Error bounds on the quadrupole moment Θ_xx of HPF

HPF lies in the yz plane, with z pointing from P to F and H on the +y side. It has P–H = 1.44 Å, P–F = 1.63 Å and ∠HPF = 97°. Ĥ is the Coulomb Hamiltonian of 13 electrons (12 more are frozen) in 9 orbitals: 6a′² 7a′² 8a′² 2a″² 9a′² 10a′² 3a″¹ of Hartree–Fock (ROHF) in cc-pVDZ, and the 2 virtual combinations closest to the STO-3G space. Its rounded integrals define a finite-basis problem, not the continuum one. Energies are in mEh, with totals counted from E(ROHF) = −440.742 Eh. The spin-averaged Fock levels are 6a′ −1592 (90% on F), 7a′ −839 (52% on P), 8a′ −678 (80% on F), 2a″ −660 (95% on F), 9a′ −627 (58% on F), 10a′ −435 (67% on P), 3a″ −155 (95% on P), 11a′ 321 (77% on P) and 12a′ 419 (55% on P). Percentages are uncertified weights of orbitals on atoms and, below, of vectors in excitations i → a of the ROHF determinant (only the largest are listed).

ψ is the lowest of 910 ²A″ states (in Cs), and A is the quadrupole moment Θ_xx, ½Σq(3x² − r²) over all charges q, about the centre of nuclear charge (in ea₀²). Operators are projected on these states. Atomic orbitals are the valence STO-3G functions, projected on the active orbitals and Löwdin-orthogonalized. Enclose ⟨A⟩ in ψ from the means E, a and standard deviations σ, Δ of Ĥ, A in trial states φ: Ritz vectors in the Hartree–Fock determinant's Krylov spaces. A sharp floor under the second level may be used. Bounds are rounded outwards. Widths are taken from the printed bounds; other table entries, intermediate steps and diagnostics use unrounded values.

As an exception, ratios quoted in the text come from the printed numbers. Bounds on sin θ and the margin after ± are rounded up, and the worst-case cos θ down.

The one-electron matrix of A has the rounded eigenvalues −1.82, −0.37, 0.96, 1.31, 1.33, 2.26, 2.37, 3.3, 4.83, and the nuclei and frozen electrons add −21.24. Filling the unrounded ones from either end with 7 up spins and 6 down spins gives A₋ = −11.6 ≤ A ≤ A₊ = 10.6. Shell by shell, ROHF gives −21.239 (nuclei and frozen electrons) + 2×1.638 (6a′) + 2×1.686 (7a′) + 2×2.216 (8a′) + 2×1.105 (2a″) + 2×2.449 (9a′) + 2×2.536 (10a′) − 1.607 (3a″) ≈ 0.41. The determinant's Δ² = 2×1.36² (7a′ → 12a′) + 2×0.908² (7a′ → 11a′) + 2×0.900² (10a′ → 12a′) + 2×0.821² (9a′ → 12a′) + 2×0.729² (10a′ → 11a′) + 2×0.676² (8a′ → 12a′) + … ≈ 3.34², and its σ² = 240² is 9.2% 10a′² → 12a′², 7.7% 9a′² → 11a′² and 6.2% 7a′² → 11a′². The second ²A″ level (85% 2a″ → 3a″), rounded down, is β = 295. A verified Cholesky factorization of Ĥ − β plus a rank-one term proves that only ψ lies below it (this step needs the whole matrix, and is not timed below).

Write ψ = φ cos θ + χ sin θ, with χ ⊥ φ. Any admixture of levels above β adds to the spread of φ's energy, so (Temple, Eckart) tan θ ≤ σ/(β − E), which for Krylov 2 is 107.1/(295 + 33.3): at worst, sin θ = 0.311 and cos θ = 0.9504. If B ⪰ 0 has mean b in φ, Cauchy–Schwarz gives ⟨B⟩ ≥ ⟨ψ|B|φ⟩²/b ≥ (b cos θ − Δ sin θ)²/b for a positive bracket (Weinhold). Here a = 0.41 and Δ = 3.100. For B = A + 11.6 the bracket is 12.01×0.9504 − 3.100×0.311 = 10.45, so ⟨A⟩ ≥ −11.6 + 10.45²/12.01 ≈ −3. For B = 10.6 − A the bracket is 10.19×0.9504 − 3.100×0.311 = 8.72, so ⟨A⟩ ≤ 10.6 − 8.72²/10.19 ≈ 3.2. Without Δ, the bound a ± (A₊ − A₋) sin θ = 0.41 ± 6.89 is 2.4 times as wide.

The same steps for each trial state, with the milliseconds taken to find it, give:
φ | dimension | ms | E | σ | a | Δ | sin θ ≤ | lower | upper
ROHF | 1 | <0.1 | 0.0 | 240 | 0.41 | 3.34 | 0.632 | −7.3 | 7.4
Krylov 2 | 2 | 0.8 | −33.3 | 107 | 0.41 | 3.10 | 0.311 | −2.5 | 3.2
Krylov 4 | 4 | 1 | −38.9 | 34.1 | 0.36 | 3.04 | 0.102 | −0.4 | 1.1
Krylov 6 | 6 | 2 | −39.4 | 16.1 | 0.33 | 3.06 | 0.0480 | 0.00 | 0.65
Krylov 8 | 8 | 3 | −39.6 | 9.48 | 0.31 | 3.06 | 0.0284 | 0.12 | 0.49
Krylov 12 | 12 | 4 | −39.6 | 2.58 | 0.300 | 3.07 | 0.00771 | 0.251 | 0.348
Krylov 16 | 16 | 5 | −39.6 | 0.490 | 0.298 | 3.07 | 0.00147 | 0.289 | 0.308
Krylov 24 | 24 | 8 | −39.6 | 0.0175 | 0.29741 | 3.07 | 5.23×10⁻⁵ | 0.29708 | 0.29773

The ROHF value, 0.4140601, is first excluded by Krylov 12, and Krylov 24 proves that correlation in this space lowers ⟨A⟩ by 0.11633 to 0.11699 ea₀². ⟨A⟩ is positive, as Krylov 8 is the first to prove. The width at Krylov 24 is 0.56% of 0.117, the distance from ROHF's 0.414 to the uncertified true 0.297.

Diagonalization (uncertified) gives E₀ = −39.62 and ⟨A⟩ = 0.297414, and locates the slack. For some of the trial states, the table compares the bound on sin θ that an exact E₀ would allow with the true value, and then shows what the error χ is made of and how much it changes ⟨A⟩:
φ | E − E₀ | Eckart's √((E − E₀)/(β − E₀)) | true sin θ | χ | unsigned cosine of χ and (A − a)φ | linear term, sin 2θ ⟨χ, Aφ⟩ | ⟨A⟩ − a
Krylov 2 | 6.3 | 0.14 | 0.077 | 47% doubles | 0.22 | −0.11 | −0.11
Krylov 4 | 0.69 | 0.046 | 0.033 | 80% singles | 0.31 | −0.062 | −0.064
Krylov 6 | 0.18 | 0.024 | 0.019 | 85% singles | 0.24 | −0.028 | −0.029
Krylov 8 | 0.058 | 0.014 | 0.011 | 85% singles | 0.15 | −0.010 | −0.010
Krylov 12 | 0.0034 | 0.0032 | 0.0022 | 78% singles | 0.17 | −0.0024 | −0.0024

At Krylov 4, the bound on sin θ is 3.1 times the truth: it allows for an error only 335 above E₀, while the root-mean-square excitation is 1030.

With Krylov 24's sin θ ≤ 5.23×10⁻⁵, other observables are bounded too:
observable | range | ROHF | a | Δ | lower | upper
spin population of F, n↑ − n↓ on that atom for the largest S_z | [−2, 3] | 0.0504 | 0.058756 | 0.459 | 0.058708 | 0.058805
spatial extent, Σr² over the 13 active electrons, about the centre of nuclear charge (in a₀²) | [66.9, 97.6] | 81.4217 | 81.3589 | 4.98 | 81.3583 | 81.3595

Varying P–F, with new orbitals, Krylov 24 gives:
P–F | β − E | σ | sin θ ≤ | range | a | Δ | lower | upper
1.40 Å | 433 | 0.00586 | 1.36×10⁻⁵ | [−10.9, 10.2] | 0.20326 | 2.98 | 0.20317 | 0.20335
1.63 Å | 335 | 0.0175 | 5.23×10⁻⁵ | [−11.6, 10.6] | 0.29741 | 3.07 | 0.29708 | 0.29773
1.90 Å | 236 | 0.0723 | 0.000307 | [−12.8, 11.1] | 0.3703 | 3.23 | 0.3682 | 0.3723
2.20 Å | 164 | 0.242 | 0.00148 | [−14.6, 11.9] | 0.393 | 3.44 | 0.383 | 0.404
2.60 Å | 95 | 0.405 | 0.00425 | [−17.2, 13.3] | 0.335 | 3.80 | 0.302 | 0.368

So ⟨A⟩ is higher at 2.20 Å than at any other value shown.